Temple and Schur bounds for Cu₃Ni₂ as a 5-site fragment of the triangular lattice

Sites 1, 2, 5 are Cu²⁺ (s = 1/2); sites 3, 4 are Ni²⁺ (s = 1). H = Σ J Sᵢ·Sⱼ over 5 bonds (model values, cm⁻¹):
J = 40 on 1–3, 1–4, 2–3
J = 36 on 4–5
J = 12 on 3–4
Bound E(S), the lowest energy of total spin S, and find the ground state's spin.

Bounds are rounded outwards (lower ones down, upper ones up), and the squared elements w and the terms of Schur's sum are rounded up. Errors and differences come from the printed numbers.

With S(…) summing spins, H is H₀ = 40 S(1,2)·S₃ + 12 S(1,2,3,5)·S₄ plus V = 28 S₁·S₄ − 12 S₂·S₄ + 24 S₄·S₅. If S(1,2), S(1,2,3) and S(1,2,3,5) have spins a, b and c, H₀ has Kambe's levels ε = −20 a(a+1) + 20 b(b+1) − 6 c(c+1) + 6 S(S+1) − 52. Piece by piece,
  24 S₄·S(1,5) ≥ −24×1×(1 + 1) = −48
  4 S₁·S₄ ≥ −4×(1/2)×(1 + 1) = −4
  −12 S₂·S₄ ≥ −12×(1/2)×1 = −6
Pairs in several pieces get their full J: 24 + 4 = 28 on 1–4. So V ≥ −48 − 4 − 6 = −58.

By Weyl, a sector's nth level is at least its nth ε − 58; ρ is this bound for n = 2. Its first Kambe state has ⟨H⟩ = η ≥ E, where each bond of V adds J × projection factors × the dot product of the groups it joins. V's squared elements w to other states follow from 6j symbols, and only nonzero ones are listed. Temple gives E ≥ η − Σw/(ρ − η) if η < ρ. The Schur complement gives E ≥ L if L < ρ and Σ w/(ε − 58 − L) ≤ η − L.

S = 1/2, 6 multiplets: (a, b, c) = (1, 0, 1/2) at ε = −92, (1, 1, 3/2) at −70, (1, 1, 1/2) at −52, (0, 1, 3/2) at −30, …
  η = −92 + 0 + 0 + 24×(−1) = −116, and ρ = −128.
  To (1, 1, 3/2) at −70: w = (28 − 12)²×1/9 < 28.445
  To (1, 1, 1/2) at −52: w = (28 − 12)²×2/9 < 56.889
  To (0, 1, 3/2) at −30: w = (28 + 12)²×1/18 < 88.889
  To (0, 1, 1/2) at −12: w = (28 + 12)²×1/9 < 177.78
  Temple fails, as η ≥ ρ.
  Schur: L = −131.56 works, as 28.445/3.56 + 56.889/21.56 + 88.889/43.56 + 177.78/61.56 ≤ 7.9902 + 2.6387 + 2.0407 + 2.888 = 15.5576 ≤ 15.56.

S = 3/2, 7 multiplets: (a, b, c) = (1, 0, 1/2) at ε = −74, (1, 1, 3/2) at −52, (1, 1, 1/2) at −34, (0, 1, 3/2) at −12, …
  η = −74 + 0 + 0 + 24×(1/2) = −62, and ρ = −110.
  To (1, 1, 3/2) at −52: w = (28 − 12)²×5/18 < 71.12
  To (1, 1, 1/2) at −34: w = (28 − 12)²×1/18 < 14.23
  To (0, 1, 3/2) at −12: w = (28 + 12)²×5/36 < 222.3
  To (0, 1, 1/2) at 6: w = (28 + 12)²×1/36 < 44.45
  Temple fails, as η ≥ ρ.
  Schur: L = −111.66 works, as 71.12/1.66 + 14.23/19.66 + 222.3/41.66 + 44.45/59.66 ≤ 42.844 + 0.724 + 5.337 + 0.746 = 49.651 ≤ 49.66.

S = 5/2, 4 multiplets: (a, b, c) = (1, 1, 3/2) at ε = −22, (0, 1, 3/2) at 18, (1, 2, 5/2) at 28, (1, 2, 3/2) at 58.
  η = −22 + 28×(1/6)×(3/2) − 12×(1/6)×(3/2) + 24×(1/3)×(3/2) = −6, and ρ = −40.
  To (0, 1, 3/2) at 18: w = (28 + 12)²×1/8 = 200
  To (1, 2, 5/2) at 28: w = (28 − 12)²×7/40 = 44.8
  To (1, 2, 3/2) at 58: w = (28 − 12)²×1/80 = 3.2
  Temple fails, as η ≥ ρ.
  Schur: L = −45.48 works, as 200/5.48 + 44.8/15.48 + 3.2/45.48 ≤ 36.497 + 2.895 + 0.071 = 39.463 ≤ 39.48.

Diagonalization certifies −124.219 ≤ E(1/2) ≤ −124.218. Errors from that upper end, relative to η − E ≈ −116 + 124.218 = 8.218, with Schur and Ritz keeping the lowest Kambe states exactly:
  Weyl: ≥ −150 (314%)
  1 state: ≥ −131.56 (89%), ≤ −116 (100%)
  2 states: ≥ −131.91 (94%), ≤ −117.37 (83%)
  3 states: ≥ −128.42 (51%), ≤ −118.76 (66%)
  5 states: ≥ −124.259 (0.50%), ≤ −124.169 (0.60%)
Schur's bound holds at every size, but need not rise with it.

For other spins Weyl gives E(7/2) ≥ 12 from (1, 2, 5/2). So S = 1/2 is lowest, by between −111.66 + 124.218 = 12.558 and −62 + 124.219 = 62.219 cm⁻¹.